Rydberg blockade on an 18-site patch of the honeycomb lattice, at detuning Δ = 1

18 atoms sit on a triangular grid of spacing 1 (dots are empty):
 .   .   1   .   .   .
   .   2   .   3   4
 5   .   6   7   .   .
   8   9   .  10  11
 .   .  12  13   .  14
  15  16   .  17   .
 .   .   .  18   .   .
A radius of 1.3 blockades 18 pairs: 1–2, 2–6, 3–4, 3–7, 5–8, 6–7, 6–9, 7–10, 8–9, 9–12, 10–11, 10–13, 11–14, 12–13, 12–16, 13–17, 15–16, 17–18. No such pair may be doubly excited. In units of half the Rabi frequency, H = −Σ σˣᵢ − Δk on the allowed configurations, where k counts excited atoms and Δ = 1. Bound the lowest energy E₀.

Bounds, including those on Hψ/ψ, ⟨k⟩ and the cliques' levels, are rounded outwards (lower ones down, upper ones up). Widths come from the printed bounds.

Keeping the blockade only inside the cliques {1,2}, {3,4}, {5,8}, {6,9}, {7,10}, {11,14}, {12,13}, {15,16}, {17,18} enlarges the space, which can only lower the energy. Each clique is then a superatom whose drive grows as √size, with lowest level −(1 + √(1 + 4×2))/2 = −2, so E₀ ≥ −9×2 = −18.

Off-diagonal elements are ≤ 0, so E₀ ≥ min Hψ/ψ for any ψ > 0 (Barta). The N(k) configurations with k excitations leave at most F(k) atoms free to be excited. Take ψ = 1ᵏ. Then Hψ/ψ (last column) is lowest for an excited set that leaves the most free:
k | N | such a set | its free atoms | F | −k − k − F ≥
0 | 1 | {} | {1…18} | 18 | −18
1 | 18 | {1} | {3…18} | 16 | −18
2 | 135 | {1,4} | {5…18} | 14 | −18
3 | 552 | {1,4,5} | {6,7,9…18} | 12 | −18
4 | 1347 | {1,4,5,14} | {6,7,9,10,12,13,15,16,17,18} | 10 | −18
5 | 2010 | {1,4,5,14,15} | {6,7,9,10,12,13,17,18} | 8 | −18
6 | 1798 | {1,4,5,14,15,18} | {6,7,9,10,12,13} | 6 | −18
7 | 900 | {1,3,6,10,12,14,15} | {5,8,17,18} | 4 | −18
8 | 216 | {1,3,5,6,10,12,14,15} | {17,18} | 2 | −18
9 | 16 | {1,3,5,6,10,12,14,15,17} | {} | 0 | −18
So this ψ gives E₀ ≥ −18.00. From above, ψ = 1ᵏ weights the rows by N×1ᵏ ≈ 1, 18, 135, 552, 1347, 2010, 1798, 900, 216, 16. The unrounded weights give ⟨k⟩ ≥ 5.1969, so E₀ ≤ −(1 + 2/1)⟨k⟩ ≤ −15.59.

Now let ψ be any function of k. Barta gives E₀ ≥ −18 if every ratio r(k) = ψ(k+1)/ψ(k) has F(k)r(k) ≤ 18 − k − k/r(k−1). Rounding each down:
  r(0) = 18/18 → 1
  r(1) = (18 − 1 − 1/1)/16 → 1
  r(2) = (18 − 2 − 2/1)/14 → 1
  r(3) = (18 − 3 − 3/1)/12 → 1
  r(4) = (18 − 4 − 4/1)/10 → 1
  r(5) = (18 − 5 − 5/1)/8 → 1
  r(6) = (18 − 6 − 6/1)/6 → 1
  r(7) = (18 − 7 − 7/1)/4 → 1
  r(8) = (18 − 8 − 8/1)/2 → 1
and finally 18 − 9 − 9/1 ≈ 0 ≥ 0. This is a tridiagonal eigenproblem with squared off-diagonals (k+1)F(k) = 18, 32, 42, 48, 50, 48, 42, 32, 18. Rayleigh's upper bound replaces F(k) by its mean (k+1)N(k+1)/N(k), giving 18, 2²×135/18 ≈ 30.0, 3²×552/135 ≈ 36.8, 4²×1347/552 ≈ 39.0, 5²×2010/1347 ≈ 37.3, 6²×1798/2010 ≈ 32.2, 7²×900/1798 ≈ 24.5, 8²×216/900 ≈ 15.4, 9²×16/216 ≈ 6.00.

Barta's and Rayleigh's bounds, each optimized separately, with parameters counted after symmetry and widths relative to the 7.0538 that driving provably gains below −9:
  ψ(k), from the two tridiagonal eigenvalues (9 parameters): [−18.0000, −15.6156], 34%
  a factor per excited atom (3 parameters): [−18.0000, −15.8466], 31%
  × a function of k (11 parameters): [−17.5191, −15.8563], 24%
  × a factor per free atom (13 parameters, 0.1 s): [−16.6060, −16.0063], 8.5%
  × pair factors at distance 2 in the blockade graph (15 parameters): [−16.5330, −16.0101], 7.4%
  eigenvector (all 6993 configurations): [−16.0539, −16.0538]

Elsewhere ψ(k) gives [−4.05, −3.88] at Δ = −4, [−12.73, −11.10] at Δ = 0, [−24.59, −21.78] at Δ = 2 and [−180.90, −180.30] at Δ = 20. For large Δ the ends approach −9Δ − 18/Δ and −9Δ − 6.00/Δ.